The spin of five strongly repelling electrons on an eight-dot piece of the triangular lattice

The dots, with one orbital each, lie on a triangular grid:

 1   2   3   4
       5   6   7
             8

The 12 nearest-neighbour bonds are 1–2–3–4, 5–6–7–8, 2–5, 3–5, 3–6, 4–6, 4–7 and 6–8. The Hamiltonian is H = −t Σ hᵢⱼ + U Σ nᵢ↑nᵢ↓, where hᵢⱼ = Σσ (c†ᵢσ cⱼσ + h.c.) hops along a bond. Here t = −1, so energies are in units of |t|.

This finite Hubbard model holds five electrons, and E(S) is its lowest energy with total spin S. Which spin does the ground state have at large U, and from which U on can that be proved?

Each U that suffices for the proof is rounded up, as are bounds marked ≤, and any U up to which a trial state wins is rounded down. Ratios and percentages come from the printed numbers.

The one-electron levels are −1.95416, −1.79396, −1 (twice), 0.09866, 0.48296, 1.75450 and 3.41200. The fully polarized state fills the lowest five, for an energy of −5.6495 at any U. Let T be the hopping, P project on states with no doubly occupied dot, and Q = 1 − P. At U = ∞ only PTP is left.

S | multiplets in P | in Q | lowest of T | lowest of PTP
1/2 | 280 | 728 | −8.4962 | −5.4867
3/2 | 224 | 280 | −7.7023 | −5.5825
5/2 | 56 | 0 | −5.6495 | −5.6495

The sextet wins at U = ∞, and since that state feels no repulsion, its energy E* ≈ −5.6495 is an upper bound at every U. For another spin, let γ be the height of PTP above E*, and κ the depth of T below E*, so that Q(H − E*)Q ≥ U − κ. With B = QTP, the Schur complement shows that this spin lies above E* once U > κ + ‖B(PTP − E*)⁻¹B†‖, and more crudely once U > κ + ‖B‖²/γ. For S = 3/2 the crude value is about 2.0528 + 16.30/0.0670. Keeping all of QHQ gives the exact U at which the spin passes E*. Each value is rounded up and verified (1 s in all), and covers every larger U.

S | κ | γ | ‖B‖² | U that suffices: crude | with the resolvent | with all of QHQ
1/2 | 2.8467 | 0.1628 | 23.53 | 148 | 35.4 | 30.5
3/2 | 2.0528 | 0.0670 | 16.30 | 246 | 47.6 | 43.5

So the ground state is a sextet for every U ≥ 43.5. The crude test asks for 5.7 times that, and the resolvent for 1.09 times. Trial states show where full polarization fails. Moving the top electron to the lowest orbital with its spin reversed gains 2.0528, and costs U times the double occupancy Σ⟨nᵢ↑⟩⟨nᵢ↓⟩ = 0.339×0.066 + 0.538×0.253 + 0.597×0.119 + 0.357×0.001 + 0.496×0.144 + 0.648×0.342 + 0.599×0.031 + 0.426×0.044 ≈ 0.560. A Gutzwiller factor g on the doubly occupied amplitudes trades one for the other.

g | ⟨T⟩ − E* ≤ | double occupancy ≤ | beats E* for U <
1 | −2.0528 | 0.56025 | 3.66
0.7 | −1.8749 | 0.38433 | 4.87
0.5 | −1.4443 | 0.24156 | 5.97
0.3 | −0.6420 | 0.10287 | 6.24
0.2 | −0.0984 | 0.04849 | 2.02
0.1 | 0.5141 | 0.01258 | never

The best state with one reversed spin beats E* up to U = 43.4. The threshold for full polarization therefore lies between 43.4 and 43.5. The table's best Gutzwiller state gets to 14% of the latter. Uncertified values of E(S) − E*, for the spins that depend on U, are:

U | S = 1/2 | S = 3/2
1 | −2.155 | −1.553
2 | −1.655 | −1.182
5 | −0.849 | −0.632
10 | −0.375 | −0.304
20 | −0.098 | −0.108
50 | 0.073 | 0.011
100 | 0.126 | 0.045

Other electron numbers N < 8 go the same way. Near ties at U = ∞ are left undecided.

N | E* | other S | κ | γ | ‖B‖² | U with the resolvent | with all of QHQ
2 | −3.7481 (S = 1) | 0 | 0.1602 | 0.3058 | 14.57 | 4.88 | 0.97
3 | −4.8473 (S = 1/2) | 3/2 | −0.0992 | 0.0992 | 0.00 | 0 | 0
4 | −5.7481 (S = 2) | 0 | 1.7481 | 0.1810 | 22.80 | 24.1 | 19.7
4 | the same | 1 | 0.9542 | 0.0780 | 16.24 | 22.8 | 19
6 | −5.166 (S = 2 or 3, within 0.01) | – | – | – | – | – | –
7 | −3.412 (S = 5/2 or 7/2, within 0.01) | – | – | – | – | – | –